Grand potential of free fermions on the bilayer Lieb lattice at T = 1/2

The infinite bilayer Lieb lattice has sites A to F in each cell (r₁,r₂). The bonds are A–B, A–C, A–C(−1,0), A–E, A–E(0,−1), B–D, B–D(−1,0), B–F, B–F(0,−1), C–D, E–F and their translates, where a bare letter means cell 0. Spinless fermions hop with the one-particle matrix h, whose elements are −1 on every bond, with site energies −1 on A, B and 1 on C, D, E, F measured from the chemical potential. With Boltzmann's constant 1, bound W = 1/6 − T ln 2 − Ω, where Ω is the grand potential per site.

Bounds are rounded outwards (lower ones down, upper ones up), and the gaps between them come from the printed numbers.

Over h's eigenvalues ε, Ω = ⟨ε⟩/2 − T⟨ln 2cosh(ε/2T)⟩. So W is the mean of g(x) = (1/2) ln cosh(√x) over the spectrum of x = h². As a sum of T ln(1 + x/ν²) over Matsubara frequencies ν, g has derivatives of alternating sign. The absolute entries of h map the site weights (3, 3, 2, 2, 2, 2) to (14, 14, 10, 10, 10, 10), at most 5 times as much, so x ≤ 25.

Summing the squares in a row of hᵏ gives the diagonal of h²ᵏ.
At A and B, h²: 6×1² = 6; h⁴: 6² + 5×2² + 4×1² = 60; h⁶: 16² + 4×9² + 8² + 4×3² + 16×1² = 696; h⁸: 60² + 4×28² + 24² + 4×16² + 16×4² + 4×2² + 4×1² = 8612.
At C, D, E and F, h²: 4×1² = 4; h⁴: 4² + 3×2² + 6×1² = 34; h⁶: 10² + 2×9² + 6² + 6×3² + 12×1² = 364; h⁸: 34² + 2×28² + 16² + 6×14² + 12×4² + 2×2² + 14×1² = 4370.

For k = 0, 1, …, the moments mₖ = ⟨xᵏ⟩ begin 1, 14/3, 128/3, 1424/3, 5784, 74128, 2947040/3, 40042688/3. The means of (25 − x)xᵏ begin 61/3, 74, 592, 18248/3, 70472, 2612560/3.

A Gauss, Radau or Lobatto rule replaces the spectrum by a few weighted nodes with the same moments up to order K, fixing none, one or both ends of x's range as nodes. The others are the roots of a polynomial that is orthogonal under the weight which vanishes at those ends. The rule integrates a Hermite interpolant of g, whose remainder has one sign, so rules with a node at 0 give lower bounds and the others upper bounds.
K = 1: Lobatto gives (61/75) g(0) + (14/75) g(25), so W ≥ 0.401.
   Gauss gives g(14/3), so W ≤ 0.741.
K = 2: Radau gives (47/96) g(0) + (49/96) g(64/7), so W ≥ 0.595.
   Radau gives 0.9519 g(222/61) + (188/3909) g(25) ≈ 0.58844 + 0.10357, so W ≤ 0.693.
K = 3: Lobatto gives (133/300) g(0) + (37/68) g(8) + (16/1275) g(25) ≈ 0 + 0.5819 + 0.0270, so W ≥ 0.608.
   Gauss, from the roots of 47x² − 620x + 888, gives 0.6944 g(1.635) + 0.3056 g(11.56) ≈ 0.229 + 0.414, so W ≤ 0.643.
K = 4: Radau, from the roots of 222x² − 3791x + 12080, gives 0.3196 g(0) + 0.4731 g(4.239) + 0.2073 g(12.84) ≈ 0 + 0.3269 + 0.2996, so W ≥ 0.626.
   Radau, from the roots of 14763x² − 179714x + 224220, gives 0.6566 g(1.411) + 0.3403 g(10.76) + 0.003115 g(25) ≈ 0.192 + 0.440 + 0.007, so W ≤ 0.639.
K = 5: Lobatto, from the roots of 56055x² − 907869x + 2655332, gives 0.3012 g(0) + 0.4667 g(3.831) + 0.23139 g(12.365) + 0.0007023 g(25) ≈ 0 + 0.2996 + 0.3267 + 0.0015, so W ≥ 0.6278.
   Gauss, from the roots of 5791x³ − 119790x² + 590810x − 394868, gives 0.5073 g(0.7901) + 0.3357 g(6.390) + 0.1570 g(13.51) ≈ 0.0893 + 0.3090 + 0.2342, so W ≤ 0.6325.

Gaps are relative to the last row's midpoint, W ≈ 0.630, and some odd K are skipped.
K | W ≥ | W ≤ | gap/W
6 | 0.6295 | 0.6317 | 0.35%
7 | 0.62970 | 0.63039 | 0.11%
8 | 0.62999 | 0.63030 | 0.049%
10 | 0.630073 | 0.630129 | 0.0089%
12 | 0.6300830 | 0.6300922 | 0.0015%
14 | 0.6300851 | 0.6300867 | 0.00025%
16 | 0.63008562 | 0.63008593 | 4.9×10⁻⁵%
These rules and 20 exact moments took 0.3 s. The high-temperature series begins 7/6 − 16/9 + 712/135 − 4097/210 ≈ −14.85, with growing terms. At K = 8, knowing only x ≤ 50 gives W ≤ 0.63034, and having no ceiling W ≤ 0.63039, which multiply the gap by 1.1 and 1.3.

Now reverse the hopping's sign on the bonds A–E and B–D(−1,0) and their translates.
At A and B, h²: 6×1² = 6; h⁴: 6² + 3×2² + 4×1² = 52; h⁶: 12² + 2×9² + 8² + 2×7² + 2×2² + 20×1² = 496.
At C, D, E and F, h²: 4×1² = 4; h⁴: 4² + 2×2² + 6×1² = 30; h⁶: 9² + 8² + 7² + 6² + 3² + 2² + 17×1² = 260.
The moments become 1, 14/3, 112/3, 1016/3, 3224, 94304/3, …, first differing at m₂. With the same K for both models, it takes K = 4 to prove that this lowers Ω, by W ≥ 0.645 against the old bound, W ≤ 0.639.